Covering a molecule with small reduced density matrices: 6 electrons in 6 orbitals of the methaniminium ion with the three bonds at N each 40° out of plane

The methaniminium ion (CH₄N⁺, SMILES C=[NH2+]), with the three bonds at N each 40° out of plane. Bond lengths in Å: C–N 1.26; C–H3, C–H4 1.09. We keep 6 electrons in 6 localized RHF/def2-SVP orbitals, and freeze the other 10. Filled in the mean field: 1 = σ(C–H3), 2 = σ(C–H4), 3 = sp(N). Empty: 4 = π*(C–N), 5 = σ*(C–H3), 6 = σ*(C–H4).

H = Σ h_pq E_pq + ½ Σ (pq|rs)(E_pq E_rs − δ_qr E_ps), where E_pq = a_p†a_q + b_p†b_q, and a and b annihilate up and down electrons. Our bounds are for this finite model, defined by these rounded integrals, with h_pq = h_qp, (pq|rs) = (qp|rs) = (rs|pq) and all others zero. Repulsion integrals under 8 were replaced by their mean field. All energies are in millihartree.
h11 = −3150, h22 = −3150, h33 = −2743, h44 = −2741, h55 = −2191, h66 = −2191, h12 = −110, h13 = 24, h15 = −296, h16 = −11, h23 = 24, h25 = −11, h26 = −296, h34 = −101, h35 = 7, h36 = 7, h45 = 10, h46 = 10, h56 = −2
(11|11) = 729, (11|22) = 420, (11|33) = 281, (11|44) = 479, (11|55) = 648, (11|66) = 412, (22|22) = 729, (22|33) = 281, (22|44) = 479, (22|55) = 412, (22|66) = 648, (33|33) = 688, (33|44) = 413, (33|55) = 280, (33|66) = 280, (44|44) = 555, (44|55) = 454, (44|66) = 454, (55|55) = 638, (55|66) = 401, (66|66) = 638
(12|12) = 15, (14|14) = 39, (15|15) = 152, (16|16) = 20, (24|24) = 39, (25|25) = 20, (26|26) = 152, (34|34) = 73, (45|45) = 25, (46|46) = 25, (56|56) = 19
(11|12) = 14, (11|15) = 19, (11|16) = −9, (11|25) = 28, (11|26) = 101, (11|34) = 60, (11|35) = −9, (22|12) = 14, (22|15) = 101, (22|16) = 28, (22|25) = −9, (22|26) = 19, (22|34) = 60, (22|36) = −9, (33|12) = −8, (33|15) = 45, (33|16) = −13, (33|25) = −13, (33|26) = 45, (33|34) = −117, (33|35) = 10, (33|36) = 10, (33|56) = −26, (44|12) = 11, (44|15) = 109, (44|26) = 109, (44|34) = 33, (44|56) = −15, (55|15) = −13, (55|16) = −10, (55|25) = 21, (55|26) = 98, (55|34) = 52, (66|15) = 98, (66|16) = 21, (66|25) = −10, (66|26) = −13, (66|34) = 52
(12|15) = 10, (12|16) = 14, (12|25) = 14, (12|26) = 10, (12|56) = 12, (13|14) = 10, (14|24) = 20, (14|45) = 27, (14|46) = 14, (15|25) = −8, (15|26) = 41, (15|34) = 20, (15|56) = −11, (16|25) = 11, (16|26) = −8, (16|56) = 16, (23|24) = 10, (24|45) = 14, (24|46) = 27, (25|56) = 16, (26|34) = 20, (26|56) = −11, (45|46) = 10

We want to raise a lower bound on the energy E of the lowest singlet by treating small clusters of orbitals exactly. Which clusters should they be, and how much does it matter that they agree where they overlap? The variational 2-RDM (two-electron reduced density matrix) lower bound, or bootstrap, is a semidefinite program. Its unknowns are the one- and two-body moments (expectation values), and it minimizes ⟨H⟩ under conditions that the true state meets. The moments that it finds, the minimizer, need not be those of any state. They can be taken real, and averaged over spin rotations. We start with the sum rules ⟨N⟩ = 6, ⟨E_pq N⟩ = 6⟨E_pq⟩ and ⟨S²⟩ = 0, and with ⟨O†O⟩ ≥ 0 for every O that removes two electrons (the P condition), adds two (Q) or moves one (G). At each step we try several further conditions, and keep the cheapest that gains at least two thirds as much as the best.

For orbital 1, say, α1 = a1†a1, β1 = b1†b1, α1′ = 1 − α1, n1 = E11, m1 = 2 − n1, S1 is its spin, and z1, s1 and d1 project on zero, single and double occupation. A configuration lists the number of electrons in each orbital. The upper bound comes from a trial state, here the lowest singlet eigenvector, at −12079.184. Its main configurations, with their weights rounded down, are 222000 97.7%, 022020 0.68%, 202002 0.68%, 220200 0.34%, 112011 0.09%, 202200 0.06%. Numbers are computed in floating point unless they are called proved. Proved bounds are rounded outwards. Unproved energies and gains can be off by 1 in their last digit, as we round them so that they add up. Working uses the printed numbers, an expectation value given without working uses the unrounded moments, and a 0 may be a small number rounded.

Step 1. P, Q and G give −12082.082, which leaves a gap of 2.898. We show a few of the moments, rounded, in units of 10⁻⁴. We mostly pick ones that differ a lot from the trial state's, or that a test below depends on.
moment | meaning | trial state | minimizer
d5 | σ*(C–H3) doubly occupied | 72 | 79
z1 | σ(C–H3) empty | 78 | 86
n4n5 | electrons in π*(C–N) times electrons in σ*(C–H3) | 8 | 115
n4n6 | electrons in π*(C–N) times electrons in σ*(C–H4) | 8 | 115
S1·S6 | spin correlation of σ(C–H3) and σ*(C–H4) | 2 | 9
S2·S5 | spin correlation of σ(C–H4) and σ*(C–H3) | 2 | 9
E51² | a pair from σ(C–H3) to σ*(C–H3) | −1663 | −1733
Against the trial state, the minimizer changes the terms of H that move no electrons by +3.80. Among the others, it saves most on moving a pair from σ(C–H3) to σ*(C–H3) (−1.06), then a pair from σ(C–H4) to σ*(C–H4) (−1.06), then two electrons from σ(C–H3) and σ(C–H4) to π*(C–N) (−0.80).
With K = n4 + n5 + n6 electrons excited, ⟨K(K − 1)⟩/⟨K⟩ would be 1 for double excitations alone. It is 1.02 in the trial state and 2.06 in the minimizer, whose excitations come in larger bunches.

Erdahl's T1 condition is ⟨O†O + OO†⟩ ≥ 0 for any sum O of products of three annihilators. The three-body terms cancel. T2 is like T1, but for products of a creator followed by two annihilators. The negative eigenvalues of the whole T1 matrix, over spin orbitals, add up to −744 in those units, with most weight on products of the orbitals 145 (7%), 246 (7%), 125 (6%) and 126 (6%). Those of T2 add up to −3860, led by 1†35 (3%), 2†36 (3%), 1†34 (3%) and 2†34 (3%).

To find the numbered tests, we scan thousands of simple inequalities at the minimizer, and pick a few that it breaks, favouring short ones with a large estimated gain.

(1) The spin of σ*(C–H4) can couple to σ(C–H3) only while that holds one electron, and S1·S6 is −¾ in a singlet and ¼ in a triplet. So S1·S6 ≤ ¼ s1.
⟨¼ s1 − S1·S6⟩ = ¼(20) − 9 = −4, which is impossible. The trial state gives 3.6.

(2) W = S1·S5 − 3 S2·S5 vanishes unless σ*(C–H3) has an unpaired electron. If only orbital 1 has one too, W ≥ −¾, and if only 2 has, W ≥ −¾. If both have, W is −½ in the quartet and ½ ± ½√13 in the doublets. So, rounding down, W ≥ −(11/8) s5.
⟨(11/8) s5 + S1·S5 − 3 S2·S5⟩ = (11/8)(18) + (−10) − 3(9) = −12.25, which is impossible. The trial state gives 4.9.

We can ask that a few orbitals have a positive reduced density matrix, with only the electron numbers and spins that the other orbitals can complete. Its higher moments are new unknowns, shared with any other condition on those orbitals.
A condition's cost is its number of Lagrange multipliers: one for an equation or inequality, and r(r + 1)/2 for each spin block with r rows, which makes 2034 for P, Q and G. Its least eigenvalue is that of its matrix at the current minimizer, in the moments' units, with a row for each distinct product of operators. Its gain is the rise in the bound when we add it and solve again. A density matrix has a row for each allowed state. Higher moments are chosen to make the least eigenvalue as large as possible, even where kept conditions share them.
We rank the small sets of orbitals by an estimate of their gain, and try the leading ones and a few others. Once we have kept two sets of four orbitals, we rank only sets of three, and try a set of four only if a test points to it or it was a runner-up in the last step.
condition | cost | least eigenvalue | gain
density matrix of {1,6} | 15 | −2.4 | 0.019
density matrix of {1,2,5} | 105 | −1.2 | 0.514
density matrix of {1,2,6} | 105 | −1.2 | 0.514
density matrix of {2,3,6} | 105 | −2.3 | 0.191
density matrix of {1,2,3,6} | 860 | −0.90 | 1.067
density matrix of {1,2,5,6} | 860 | −0.71 | 1.975
We keep the density matrix of {1,2,5,6}, and the gap falls to 0.923.

T2′ extends T2 by letting each of its two squares add its own single annihilators, on any of the same orbitals, to O. Braces limit O to some orbitals. Doublet or quartet limits O to that spin. An independent density matrix keeps its higher moments to itself, which matters only if it has two or more orbitals in common with another. Three-positivity is ⟨O†O⟩ ≥ 0 for every O with terms of degree one and three, with the three-body moments as new unknowns.
How much of that density matrix was needed? Each of these follows from it, and is tried in its place.
condition | cost | least eigenvalue | gain | part of its gain
T1 on {1,2,5,6} | 220 | −13 | 0.542 | 27%
quartet T2 on {1,2,5,6} | 300 | −15 | 1.149 | 58%
density matrices of {1,2,5}, {1,2,6}, {1,5,6} and {2,5,6} | 420 | −1.5 | 1.166 | 59%
independent density matrices of {1,2,5}, {1,2,6}, {1,5,6} and {2,5,6} | 420 | – | 1.070 | 54%
T2′ on {1,2,5,6} | 2928 | −25 | 1.563 | 79%
T1 on {1,2,5,6} plus T2′ on {1,2,5,6} | 3148 | – | 1.563 | 79%
three-positivity on {1,2,5,6} | 5732 | −25 | 1.924 | 97%

Step 2.
moment | meaning | trial state | minimizer
m1m3 | holes in σ(C–H3) times holes in sp(N) | 7 | 109
m2m3 | holes in σ(C–H4) times holes in sp(N) | 7 | 109
n4n5 | electrons in π*(C–N) times electrons in σ*(C–H3) | 8 | 110
n4n6 | electrons in π*(C–N) times electrons in σ*(C–H4) | 8 | 110
E43² | a pair from sp(N) to π*(C–N) | −1189 | −1267
⟨K(K − 1)⟩/⟨K⟩ is 1.87, against 1.02 in the trial state.

(3) This tests the amplitude for moving two electrons from σ(C–H3) and σ(C–H4) to sp(N) with the T2 operators u = b3†a1a2, v = b2†a2a3 and w = b1†a2a3, writing (u,v) for ⟨u†v + vu†⟩.
(u,u) = ⟨α1α2β3′ + α1′α2′β3⟩ = ⟨β3′ + α1′α2′ − α1′β3′ − α2′β3′⟩ = 54 + 3 − 28 − 28 = 1
(v,v) = ⟨α2β2′α3 + α2′β2α3′⟩ = ⟨β2′ − α2′β2′ + α2′α3′ − β2′α3′⟩ = 92 − 81 + 27 − 28 = 10
(w,w) = ⟨β1′α2α3 + β1α2′α3′⟩ = ⟨β1′ − β1′α2′ − β1′α3′ + α2′α3′⟩ = 92 − 9 − 28 + 27 = 82
(u,v) = ⟨a3†b3†b2a1⟩ = 11
(u,w) = ⟨a3†b3†b1a1⟩ = 13
(v,w) = ⟨−b2†b1 + b2†b1α2′ + b2†b1α3′⟩ = −7 + 4 + (−5) = −8
For O = 4u − 3v − w, (O,O) = 16(1) + 9(10) + 82 − 24(11) − 8(13) + 6(−8) = −228, which is impossible. The trial state gives 495.

condition | cost | least eigenvalue | gain if independent | gain
density matrix of {1,2,3} | 105 | −1.3 | 0.096 | 0.098
density matrix of {1,3,5} | 105 | −2.3 | 0.120 | 0.136
density matrix of {2,3,6} | 105 | −2.3 | 0.120 | 0.136
density matrix of {3,5,6} | 105 | 0.02 | 0.000 | 0.000
density matrix of {1,2,3,5} | 860 | −0.84 | 0.358 | 0.399
density matrix of {1,3,4,5} | 860 | −1.3 | 0.355 | 0.372
We keep the density matrix of {1,2,3,5}, and the gap falls to 0.524.

Step 3. The unit is now 10⁻⁵.
moment | meaning | trial state | minimizer
d4 | π*(C–N) doubly occupied | 552 | 600
m2m3 | holes in σ(C–H4) times holes in sp(N) | 73 | 581
n4n6 | electrons in π*(C–N) times electrons in σ*(C–H4) | 77 | 587
E43² | a pair from sp(N) to π*(C–N) | −11892 | −12238
E43m3 | an electron from sp(N) to π*(C–N), times holes in sp(N) | −235 | −287
⟨K(K − 1)⟩/⟨K⟩ is 1.30, against 1.02 in the trial state.

The negative eigenvalues of T1 add up to −1769, led by 246 (14%), 135 (8%), 346 (8%) and 234 (7%). Those of T2 add up to −9087, led by 3†26 (6%), 2†34 (5%), 2†36 (4%) and 4†34 (4%).

(4) This tests the amplitude for moving an electron from sp(N) to π*(C–N) with the T2 operators u = b4†a3a4, v = b3†a3a4 and w = b2†a2a3.
(u,u) = ⟨α3α4β4′ + α3′α4′β4⟩ = ⟨α4 − α3′α4 + α3′β4 − α4β4⟩ = 674 − 502 + 424 − 600 = −4, which is already impossible
(v,v) = ⟨α3β3′α4 + α3′β3α4′⟩ = ⟨α3′ − α3′β3′ − α3′α4 + β3′α4⟩ = 502 − 397 − 502 + 424 = 27
(w,w) = ⟨α2β2′α3 + α2′β2α3′⟩ = ⟨β2′ − α2′β2′ + α2′α3′ − β2′α3′⟩ = 918 − 802 + 133 − 158 = 91
(u,v) = ⟨b4†b3α3′ − b4†b3α4⟩ = −144 − (−132) = −12
(u,w) = ⟨a2†b4†b2a4⟩ = −24
(v,w) = ⟨a4†b2†b3a2⟩ = −28
For O = 4u + 2v + w, (O,O) = 16(−4) + 4(27) + 91 + 16(−12) + 8(−24) + 4(−28) = −361, which is impossible. The trial state gives 118.

condition | cost | least eigenvalue | gain if independent | gain
density matrix of {2,3,4} | 105 | −3.6 | 0.057 | 0.073
density matrix of {2,3,6} | 105 | −12 | 0.064 | 0.078
density matrix of {3,4,5} | 105 | −1.2 | 0.014 | 0.023
density matrix of {3,4,6} | 105 | −2.3 | – | 0.048
density matrix of {1,3,4,5} | 860 | −1.8 | 0.106 | 0.145
We keep the density matrix of {1,3,4,5}, and the gap falls to 0.379.

Step 4.
moment | meaning | trial state | minimizer
d4 | π*(C–N) doubly occupied | 552 | 583
m2m3 | holes in σ(C–H4) times holes in sp(N) | 73 | 547
n4n6 | electrons in π*(C–N) times electrons in σ*(C–H4) | 77 | 572
E43² | a pair from sp(N) to π*(C–N) | −11892 | −12192
E42E23 | electrons from σ(C–H4) to π*(C–N) and from sp(N) to σ(C–H4) | 21 | −66
Against the trial state, the minimizer changes the terms of H that move no electrons by +1.03. Among the others, it saves most on moving a pair from sp(N) to π*(C–N) (−0.22), then two electrons from σ(C–H4) and sp(N) to π*(C–N) and σ*(C–H4) (−0.20), then a pair from σ(C–H4) to π*(C–N) (−0.17).
⟨K(K − 1)⟩/⟨K⟩ is 1.23, against 1.02 in the trial state.

(5) This tests the amplitude for moving two electrons from σ(C–H4) and π*(C–N) to sp(N) and σ*(C–H4) with the T2 operators u = b4†a3a4, v = b2†a2a4 and w = b2†a3a6.
(u,u) = ⟨α3α4β4′ + α3′α4′β4⟩ = ⟨α4 − α3′α4 + α3′β4 − α4β4⟩ = 668 − 482 + 400 − 583 = 3
(v,v) = ⟨α2β2′α4 + α2′β2α4′⟩ = ⟨α2′ − α2′β2′ − α2′α4 + β2′α4⟩ = 917 − 800 − 229 + 239 = 127
(w,w) = ⟨β2′α3α6 + β2α3′α6′⟩ = ⟨α3′ − β2′α3′ + β2′α6 − α3′α6⟩ = 483 − 142 + 739 − 132 = 948
(u,v) = ⟨−a2†b4†b2a3⟩ = 34
(u,w) = ⟨−a6†b4†b2a4⟩ = 28
(v,w) = ⟨a3†a6†a4a2⟩ = −239
For O = 7u − 3v − w, (O,O) = 49(3) + 9(127) + 948 − 42(34) − 14(28) + 6(−239) = −1016, which is impossible. The trial state gives 1013.

condition | cost | least eigenvalue | gain if independent | gain
density matrix of {2,3,4} | 105 | −3.7 | 0.035 | 0.044
density matrix of {2,3,6} | 105 | −10 | 0.044 | 0.069
density matrix of {3,4,6} | 105 | −2.7 | 0.031 | 0.031
density matrix of {2,3,4,6} | 860 | −6.0 | 0.138 | 0.152
We keep the density matrix of {2,3,4,6}, and the gap falls to 0.227.

In one more step we solve with 4 conditions, but the one that we would keep narrows the gap by only 1%. We stop without it.

These four additions cost 3440. Leaving out each addition in turn would lose 0.651, 0.033, 0.064 and 0.152. For comparison, P, Q and G would leave 0.914 with the density matrices of all triples at a cost of 2100, or 0.546 with all of T1 at a cost of 2695, or 0.026 with all of T2′ at a cost of 30201.

For the conditions that we kept, the Lagrange multipliers write H as a constant plus terms with nonnegative expectation values (a sum-of-squares certificate, too long to print). Rounding them and the trial state, checking in exact arithmetic and rounding the result outwards proves −12079.412 ≤ E ≤ −12079.183.
Evaluating the certificate in the trial state shows where the remaining gap is, rounded so as to add up: 0.023 in P, 0.049 in Q, 0.086 in G, 0.025 in the density matrix of {1,2,5,6}, 0.013 in the density matrix of {1,2,3,5}, 0.013 in the density matrix of {1,3,4,5} and 0.018 in the density matrix of {2,3,4,6}.